Ising model on the square-octagon lattice: how to share the energy among clusters

The infinite square-octagon lattice consists of the integer points (x, y) with exactly one coordinate divisible by 3, with metric R² = x² + y². Each site has a spin σ = ±1, and H = Σ J σᵢσⱼ − Σ h σᵢ, counting each pair once, with couplings labelled by symmetry class.

class | R² | example | pairs per site
1 | 1 | (1,0) to (2,0) | 1/2
2 | 2 | (1,0) to (0,1) | 1
3 | 4 | (−1,0) to (1,0) | 1/2
4 | 5 | (2,0) to (0,1) | 2

Bound the ground-state energy per site, E₀, for (J₁, J₂, J₃, J₄, h) = (3, 1, 1, 1, 5), (3, 1, 1, 1, 4) and (10, 3, 2, 1, 10).

With spatial averages M = ⟨σ⟩ and C = ⟨σᵢσⱼ⟩, the energy per site is E = (1/2)J₁C₁ + J₂C₂ + (1/2)J₃C₃ + 2J₄C₄ − hM. If a cluster's energy ε averages to E over its symmetry images, then E₀ ≥ min ε. Equal shares divide each coefficient by the number of such terms in the cluster. Optimized shares, from a linear program, move weight between terms that are congruent under the lattice's symmetries. Consistent marginals also allow differences of congruent products that are not in H, which average to zero too. Every bound is checked exactly on all states. The clusters need not be nested, and a site's letter also stands for its value.

sites | cluster | terms in M, C₁, C₂, C₃, C₄ | states up to symmetry
4 | a (0,−1), b (1,0), c (2,0), d (0,1) | 4, 1, 2, 1, 2 | 12
6 | a (0,−1), b (−2,0), c (−1,0), d (1,0), e (2,0), f (0,1) | 6, 2, 4, 2, 4 | 30
8 | a (0,−2), b (0,−1), c (−2,0), d (−1,0), e (1,0), f (2,0), g (0,1), k (0,2) | 8, 4, 4, 2, 8 | 55
10 | a (0,−1), b (3,−1), c (−2,0), d (−1,0), e (1,0), f (2,0), g (4,0), k (5,0), l (0,1), m (3,1) | 10, 3, 8, 4, 8 | 336
12 | a (0,−2), b (3,−2), c (0,−1), d (3,−1), e (−1,0), f (1,0), g (2,0), k (4,0), l (0,1), m (3,1), o (0,2), p (3,2) | 12, 5, 8, 4, 12 | 1120

The 6-site cluster can be checked by hand. The table below lists its states up to symmetry, with their sums of the terms in M, C₁, C₂, C₃, C₄, and their energies.
For (3, 1, 1, 1, 5), equal shares for (M, C₁, C₂, C₃, C₄) are (−5/6, 3/4, 1/4, 1/4, 1/2), which gives ε₁ ≥ −11/3. Adding (1/24)(a + f) − (1/4)(b + e) + (5/24)(c + d) − (1/6)cd + (1/6)af − (1/24)(acd + cdf) + (1/24)(acf + adf), which averages to 0, gives ε₁′ ≥ −8/3.
For (3, 1, 1, 1, 4), equal shares are (−2/3, 3/4, 1/4, 1/4, 1/2), which gives ε₂ ≥ −10/3. Adding (5/84)(a + f) − (19/84)(b + e) + (1/6)(c + d) − (3/28)cd + (3/28)af − (1/28)(acd + cdf) + (1/28)(acf + adf), which averages to 0, gives ε₂′ ≥ −17/7.
For (10, 3, 2, 1, 10), equal shares are (−5/3, 5/2, 3/4, 1/2, 1/2), which gives ε₃ ≥ −25/3. Adding (11/12)(a + f) − (1/3)(b + e) − (7/12)(c + d) − (1/4)cd + (1/4)af, which averages to 0, gives ε₃′ ≥ −6.

abcdef | sums of its terms | 12ε₁ | 3ε₁′ | 12ε₂ | 7ε₂′ | 12ε₃ | ε₃′
++++++ | 6, 2, 4, 2, 4 | 0 | 0 | 12 | 7 | 12 | 1
+++++− | 4, 2, 0, 0, 0 | −22 | −7 | −14 | −11 | −20 | −4
++++−+ | 4, 0, 4, 2, 0 | −22 | −4 | −14 | −5 | −32 | −2
++++−− | 2, 0, 0, 0, 0 | −20 | −5 | −16 | −9 | −40 | −5
+++−++ | 4, 0, 0, 0, 4 | −16 | −4 | −8 | −5 | −56 | −3
+++−+− | 2, 0, 0, −2, 0 | −26 | −8 | −22 | −16 | −52 | −5
+++−−+ | 2, 2, 0, 0, 0 | −2 | 1 | 2 | 4 | 20 | 4
+++−−− | 0, 2, 0, −2, 0 | 12 | 3 | 12 | 7 | 48 | 4
++−+−+ | 2, −2, 0, 0, 0 | −38 | −8 | −34 | −17 | −100 | −6
++−+−− | 0, −2, 0, −2, 0 | −24 | −6 | −24 | −14 | −72 | −6
++−−++ | 2, −2, −4, 2, 4 | −20 | −8 | −16 | −15 | −100 | −6
++−−+− | 0, −2, 0, 0, 0 | −18 | −8 | −18 | −17 | −60 | −5
++−−−+ | 0, 0, −4, 2, 0 | −6 | −3 | −6 | −6 | −24 | 1
++−−−− | −2, 0, 0, 0, 0 | 20 | 3 | 16 | 6 | 40 | 4
+−++−+ | 2, −2, 4, 2, −4 | −44 | −8 | −40 | −17 | −76 | −5
+−++−− | 0, −2, 0, 0, 0 | −18 | −3 | −18 | −7 | −60 | −6
+−+−−+ | 0, 0, 0, 0, −4 | −24 | −3 | −24 | −8 | −24 | 1
+−+−−− | −2, 0, 0, −2, 0 | 14 | 5 | 10 | 9 | 28 | 3
+−−−−+ | −2, 2, −4, 2, −4 | 8 | 2 | 4 | 3 | 52 | 8
+−−−−− | −4, 2, 0, 0, 0 | 58 | 14 | 50 | 29 | 140 | 13
−++++− | 2, 2, −4, 2, −4 | −32 | −8 | −28 | −17 | −28 | −6
−+++−− | 0, 0, −4, 2, 0 | −6 | 0 | −6 | −1 | −24 | −5
−++−+− | 0, 0, 0, 0, −4 | −24 | −7 | −24 | −17 | −24 | −4
−++−−− | −2, 2, 0, 0, 0 | 38 | 10 | 34 | 20 | 100 | 7
−+−+−− | −2, −2, 0, 0, 0 | 2 | 1 | −2 | −1 | −20 | −3
−+−−+− | −2, −2, 4, 2, −4 | −4 | −4 | −8 | −11 | 4 | −1
−+−−−− | −4, 0, 4, 2, 0 | 58 | 13 | 50 | 26 | 128 | 10
−−++−− | −2, −2, −4, 2, 4 | 20 | 8 | 16 | 15 | −20 | −4
−−+−−− | −4, 0, 0, 0, 4 | 64 | 18 | 56 | 36 | 104 | 8
−−−−−− | −6, 2, 4, 2, 4 | 120 | 30 | 108 | 63 | 252 | 21

For (3, 1, 1, 1, 5), take σ = −1 only where x − y ≡ 1, 5 mod 9 (12-site cell). Its moments (M, C₁, C₂, C₃, C₄) are (1/3, −1/3, 1/3, −1/3, −1/3), so E₀ ≤ −8/3. The table gives a lowest state of each cluster under equal shares, and its lower bounds. Gaps, in brackets, are relative to the ordering energy (a uniformly random configuration’s energy minus this one’s), 8/3. An entry “same” repeats the bound to its left.

sites | lowest state | equal | optimized | marginals
4 | ++−+ | −9/2 (69%) | −14/5 (5.0%) | same
6 | +−++−+ | −11/3 (38%) | −11/4 (3.1%) | −8/3
8 | ++++−+−+ | −3 (13%) | −8/3 | same
10 | ++−++−+−++ | −15/4 (41%) | −11/4 (3.1%) | −8/3
12 | +−+++−++−++− | −46/15 (15%) | −8/3 | same

So E₀ = −8/3. On 4 sites equal shares pick ++−+, which, averaged over the cluster's symmetries, gives ⟨c⟩ = −1 but ⟨a⟩ = 1, although these are congruent. On 6 sites optimized shares still allow ++−+−+ (1/4), ++−−+− (1/4), +−++−+ (1/4) and −++++− (1/4), which give ⟨acf⟩ = 3/4 but ⟨acd⟩ = −1/4.

For (3, 1, 1, 1, 4), take the structure found for (3, 1, 1, 1, 5). Its moments are (1/3, −1/3, 1/3, −1/3, −1/3), so E₀ ≤ −7/3. Gaps, in brackets, are relative to the ordering energy, 7/3.

sites | lowest state | equal | optimized | marginals
4 | ++−+ | −4 (71%) | −13/5 (11%) | same
6 | +−++−+ | −10/3 (43%) | −5/2 (7.1%) | −17/7 (4.1%)
8 | +++−−+−+ | −11/4 (18%) | −17/7 (4.1%) | same
10 | ++−++−+−++ | −67/20 (44%) | −5/2 (7.1%) | −17/7 (4.1%)
12 | +−−++−++−++− | −11/4 (18%) | −17/7 (4.1%) | −7/3

So E₀ = −7/3.

For (10, 3, 2, 1, 10), take σ = −1 only where x + y ≡ 2 mod 3 (4-site cell). Its moments are (0, −1, 0, −1, 0), so E₀ ≤ −6. Gaps, in brackets, are relative to the ordering energy, 6. Consistent marginals gain nothing over optimized shares on these clusters.

sites | lowest state | equal | optimized
4 | +−++ | −10 (67%) | −31/5 (3.3%)
6 | ++−+−+ | −25/3 (39%) | −6
8 | +++−−+++ | −7 (17%) | −6
10 | +++−+−+−++ | −9 (50%) | −6
12 | ++−−++++−−++ | −23/3 (28%) | −6

So E₀ = −6. On 4 sites equal shares pick +−++, which gives ⟨b⟩ = −1 but ⟨a⟩ = 1.

The linear programs for the two largest clusters took 0.1 s on 10 sites and 0.4 s on 12 sites.